Density-matrix bounds for H₂SiP⁻ as its Si–H bonds stretch, (8e, 8o)

The model geometry is planar C2v, with these bond lengths in Å: Si–P 2.02; each Si–H 1.53. Angle: H1–Si–H2 100°. From there Si–H1 and Si–H2 are set to r = 1.3, 1.53, 1.8, 2.2, 2.6, 3.1 and 3.8 Å, the pieces moving rigidly. At each point H is the Coulomb Hamiltonian of 8 electrons in the 8 natural orbitals of a ¹A₁ CASSCF/def2-SVP solution, with 12 inner orbitals (7 a₁, 2 b₁, 3 b₂) kept full. This finite model is defined by its integrals in double precision, and its lower bounds say nothing about the continuum.

Orbitals at 1.53 Å (C2v labels; main atomic weights):
1 (a₁): σ(Si–P, Si–H); Si 3s 45%, H 1s 41%
2 (b₂): σ(Si–H); H 1s 67%, Si 3p 29%
3 (a₁): σ(Si–P); P 3p 49%, Si 3p 32%
4 (b₁): π(Si–P); Si 3p 50%, P 3p 49%
5 (b₁): π*(Si–P); P 3p 50%, Si 3p 50%
6 (a₁): σ*(Si–P, Si–H); Si 3s 46%, H 1s 29%
7 (a₁): σ*(Si–P); Si 3p 49%, H 1s 19%
8 (b₂): σ*(Si–H); Si 3p 48%, H 1s 31%, non-valence 14%

E(r) is H's lowest singlet eigenvalue, in millihartree (mEh) from −630.587 hartree. The correlation energy will mean its depth below the restricted Hartree–Fock solution of H that is reached from Φ, the closed-shell determinant of these orbitals with most weight in that state. How do the lower bounds hold up along this path, and do MP2 or coupled cluster fall below them?

Energy bounds are rounded outwards (lower ones down, upper ones up), and MP2, CCSD and CCSD(T) energies towards E. The bounds' gaps, and the percentages that follow, come from the printed numbers.

⟨H⟩ is linear in the one- and two-electron density matrices (the moments), so its minimum under conditions that every state obeys is a lower bound, here certified in interval arithmetic. The minimizing moments are called the optimum. With annihilators a, occupations n = a†a and their total N, ⟨B†B⟩ ≥ 0 for any linear combination B of monomials aa (D), a†a† (Q) or a†a (G). For aaa (T1) or a†aa (T2), the three-electron terms cancel in ⟨B†B + BB†⟩ ≥ 0. The moments are spin-invariant, and obey the sum rules ⟨X(N − 8)⟩ = ⟨XS_z⟩ = 0 for X = 1 or a†a.

Full CI gives the trial state Ψ (¹A₁), which is numerically exact, so the gaps below are the lower bounds' own slack.
r | natural occupations | weight of Φ | correlation energy | E ≤
1.3 Å | 1.99 1.98 1.98 1.90 0.10 0.03 0.01 0.01 | 0.92 | 62.9 | −23.934
1.53 Å | 1.98 1.98 1.97 1.90 0.10 0.04 0.02 0.02 | 0.92 | 69.4 | −69.247
1.8 Å | 1.97 1.96 1.95 1.90 0.10 0.07 0.03 0.02 | 0.90 | 81.4 | −46.573
2.2 Å | 1.97 1.93 1.90 1.87 0.16 0.10 0.05 0.02 | 0.84 | 105 | 18.593
2.6 Å | 1.97 1.90 1.90 1.65 0.38 0.10 0.08 0.02 | 0.73 | 136 | 69.012
3.1 Å | 1.98 1.95 1.91 1.14 0.86 0.09 0.04 0.02 | 0.52 | 210 | 92.004
3.8 Å | 1.98 1.96 1.91 1.02 0.98 0.09 0.03 0.02 | 0.47 | 286 | 92.138

Lower bounds, with each gap as a share of the correlation energy:
r | DQ | DQG | DQG+T1 | DQG+T1+T2
1.3 Å | −150.8 (202%) | −34.65 (17%) | −26.91 (4.7%) | −24.112 (0.28%)
1.53 Å | −204.7 (195%) | −79.32 (15%) | −72.21 (4.3%) | −69.444 (0.28%)
1.8 Å | −213.2 (205%) | −57.88 (14%) | −50.12 (4.4%) | −46.880 (0.38%)
2.2 Å | −192 (201%) | 3.90 (14%) | 13.47 (4.9%) | 18.024 (0.54%)
2.6 Å | −202 (199%) | 51.01 (13%) | 62.17 (5.0%) | 68.228 (0.58%)
3.1 Å | −231 (154%) | 78.61 (6.4%) | 86.94 (2.4%) | 91.577 (0.20%)
3.8 Å | −251 (120%) | 84.91 (2.5%) | 89.82 (0.81%) | 91.978 (0.056%)
mean seconds | 0.08 | 0.2 | 0.3 | 2.3

Next is the DQG optimum, uncertified. An eigenvalue is the least value of a condition's mean square over B with coefficients of norm 1 (– if above −10⁻⁵).
r | DQG gap | largest difference from Ψ's occupations | T1 eigenvalue | T2 eigenvalue | gap closed by T1
1.3 Å | 10.716 | 0.0088 | −0.0069 | −0.011 | 72%
1.53 Å | 10.073 | 0.0098 | −0.0074 | −0.012 | 71%
1.8 Å | 11.307 | 0.013 | −0.010 | −0.016 | 69%
2.2 Å | 14.693 | 0.028 | −0.016 | −0.022 | 65%
2.6 Å | 18.002 | 0.037 | −0.022 | −0.029 | 62%
3.1 Å | 13.394 | 0.055 | −0.020 | −0.028 | 62%
3.8 Å | 7.228 | 0.019 | −0.014 | −0.018 | 68%

At 1.53 Å, Ψ has the leading weights |22220000⟩ 0.916, |22202000⟩ 0.039, |22111100⟩ 0.0091 (digits are occupations of that point's natural orbitals, in order). The DQG optimum violates T1, for example on orbitals 1 [σ(Si–P, Si–H)], 4 [π(Si–P)] and 5 [π*(Si–P)]. Take B₁ = a₅↑a₁↓a₁↑ and B₂ = a₅↑a₄↓a₄↑ (braces are anticommutators).
rounded mean of | Ψ | DQG
{B₁†, B₁} = n₁↑n₁↓n₅↑ + (1−n₁↑)(1−n₁↓)(1−n₅↑) = 1 − n₁↑ − n₁↓ − n₅↑ + n₁↑n₁↓ + n₁↑n₅↑ + n₁↓n₅↑ | 0.0499 | 0.0484
{B₂†, B₂} = n₄↑n₄↓n₅↑ + (1−n₄↑)(1−n₄↓)(1−n₅↑) | 0.0017 | −0.0006
{B₁†, B₂} = [n₅↑ + (1−n₅↑)]a†₁↑a†₁↓a₄↓a₄↑ = a†₁↑a†₁↓a₄↓a₄↑ | 0.0046 | 0.0121
The last column's −0.0006 for B₂ is already impossible, and the cross term makes it worse. For B = B₁ − 3B₂, ⟨B†B + BB†⟩ = 0.0484 − 9×0.0006 − 6×0.0121 = −0.0296, against 0.0376 in Ψ. Alone, this 2×2 block gives E ≥ −79.20, closing 1.2% of the gap.

That optimum also violates T2, for example on orbitals 1 [σ(Si–P, Si–H)], 4 [π(Si–P)] and 8 [σ*(Si–H)]. Take B₁ = a†₁↓a₈↓a₄↑ and B₂ = a†₄↓a₈↓a₁↑.
rounded mean of | Ψ | DQG
{B₁†, B₁} = (1−n₁↓)n₄↑n₈↓ + n₁↓(1−n₄↑)(1−n₈↓) = n₁↓ − n₁↓n₄↑ − n₁↓n₈↓ + n₄↑n₈↓ | 0.0502 | 0.0534
{B₂†, B₂} = n₁↑(1−n₄↓)n₈↓ + (1−n₁↑)n₄↓(1−n₈↓) | 0.0048 | −0.0005
{B₁†, B₂} = −[n₈↓ + (1−n₈↓)]a†₄↑a†₄↓a₁↓a₁↑ = −a†₄↑a†₄↓a₁↓a₁↑ | −0.0046 | −0.0121
The last column's −0.0005 for B₂ is already impossible, and the cross term makes it worse. For B = B₁ + 3B₂, ⟨B†B + BB†⟩ = 0.0534 − 9×0.0005 − 6×0.0121 = −0.0237, against 0.0658 in Ψ. Alone, this 2×2 block gains next to nothing.

At 2.6 Å, where the DQG gap is largest in mEh, Ψ has the leading weights |22220000⟩ 0.729, |22202000⟩ 0.130, |22111010⟩ 0.052. The DQG optimum violates T2, for example on orbitals 2 [π(Si–P)], 5 [σ*(Si–H)] and 6 [π*(Si–P)]. For B = a†₅↓a₆↑a₂↑, {B†, B} = n₂↑(1−n₅↓)n₆↑ + (1−n₂↑)n₅↓(1−n₆↑) = n₅↓ − n₂↑n₅↓ + n₂↑n₆↑ − n₅↓n₆↑ has the mean 0.003 in Ψ, but −0.011 in that optimum. Alone, this inequality gives E ≥ 51.24, closing 1.3% of the gap.

That optimum also violates T1, for example on orbitals 2 [π(Si–P)], 4 [σ(Si–H)] and 6 [π*(Si–P)]. For B = a₆↑a₄↑a₂↑, {B†, B} = n₂↑n₄↑n₆↑ + (1−n₂↑)(1−n₄↑)(1−n₆↑) = 1 − n₂↑ − n₄↑ − n₆↑ + n₂↑n₄↑ + n₂↑n₆↑ + n₄↑n₆↑ has the mean 0.004 in Ψ, but −0.009 in that optimum. Alone, this inequality gives E ≥ 51.21, closing 1.1% of the gap.

At 3.8 Å, Ψ has the leading weights |22220000⟩ 0.472, |22202000⟩ 0.457, |22020200⟩ 0.018. The DQG optimum violates T1, for example on orbitals 1 [σ(Si–P)], 2 [on Si], 6 [π*(Si–P)] and 7 [mixed]. Take B₁ = a₇↓a₆↑a₁↑ and B₂ = a₇↓a₆↑a₂↑.
rounded mean of | Ψ | DQG
{B₁†, B₁} = n₁↑n₆↑n₇↓ + (1−n₁↑)(1−n₆↑)(1−n₇↓) = 1 − n₁↑ − n₆↑ − n₇↓ + n₁↑n₆↑ + n₁↑n₇↓ + n₆↑n₇↓ | 0.005 | 0.006
{B₂†, B₂} = n₂↑n₆↑n₇↓ + (1−n₂↑)(1−n₆↑)(1−n₇↓) | 0.003 | −0.001
{B₁†, B₂} = [n₆↑n₇↓ − (1−n₆↑)(1−n₇↓)]a†₁↑a₂↑ = −(1 − n₆↑ − n₇↓)a†₁↑a₂↑ | −0.003 | −0.007
The last column's −0.001 for B₂ is already impossible, and the cross term makes it worse. For B = B₁ + B₂, ⟨B†B + BB†⟩ = 0.006 − 0.001 − 2×0.007 = −0.009, against 0.002 in Ψ. Alone, this 2×2 block, the better of two tried, gives E ≥ 85.09, closing 2.5% of the gap.

MP2, CCSD (iterated from the CISD amplitudes) and CCSD(T) are floating-point values for the same H, on the restricted Hartree–Fock solution that Φ relaxes to. A value below a lower bound is marked with the first rung that shows it. Unmarked values lie above E.
r | HOMO–LUMO gap (hartree) | MP2 | CCSD | CCSD(T)
1.3 Å | 0.38 | −4.5 | −23.47 | −23.73
1.53 Å | 0.39 | −46.6 | −68.75 | −69.02
1.8 Å | 0.39 | −18.5 | −45.76 | −46.24
2.2 Å | 0.37 | 58.2 | 20.57 | 19.23
2.6 Å | 0.29 | 125.7 | 72.9 | 69.35
3.1 Å | 0.19 | 184.1 | 93.05 | 85.3 < DQG+T1
3.8 Å | 0.11 | 118.4 | 93.76 | 85.8 < DQG+T1
CCSD(T) is below this H's exact energy at 3.1 Å and 3.8 Å, at 3.1 Å by at least 91.577 − 85.3 = 6.277 mEh (3.0% of the correlation energy).

One point's lower bound and another's upper bound enclose E(3.8 Å) − E(1.53 Å), which the trial energies put at 161.385.
conditions | at least | at most | width over that
DQG | 84.91 − (−69.247) = 154.157 | 92.138 − (−79.32) = 171.458 | 11%
DQG+T1 | 89.82 − (−69.247) = 159.067 | 92.138 − (−72.21) = 164.348 | 3.3%
DQG+T1+T2 | 91.978 − (−69.247) = 161.225 | 92.138 − (−69.444) = 161.582 | 0.22%
DQG proves that 1.53 Å is the lowest of these points in this orbital space, whereas DQ cannot rule out 1.3 Å, 1.8 Å, 2.2 Å, 2.6 Å, 3.1 Å or 3.8 Å.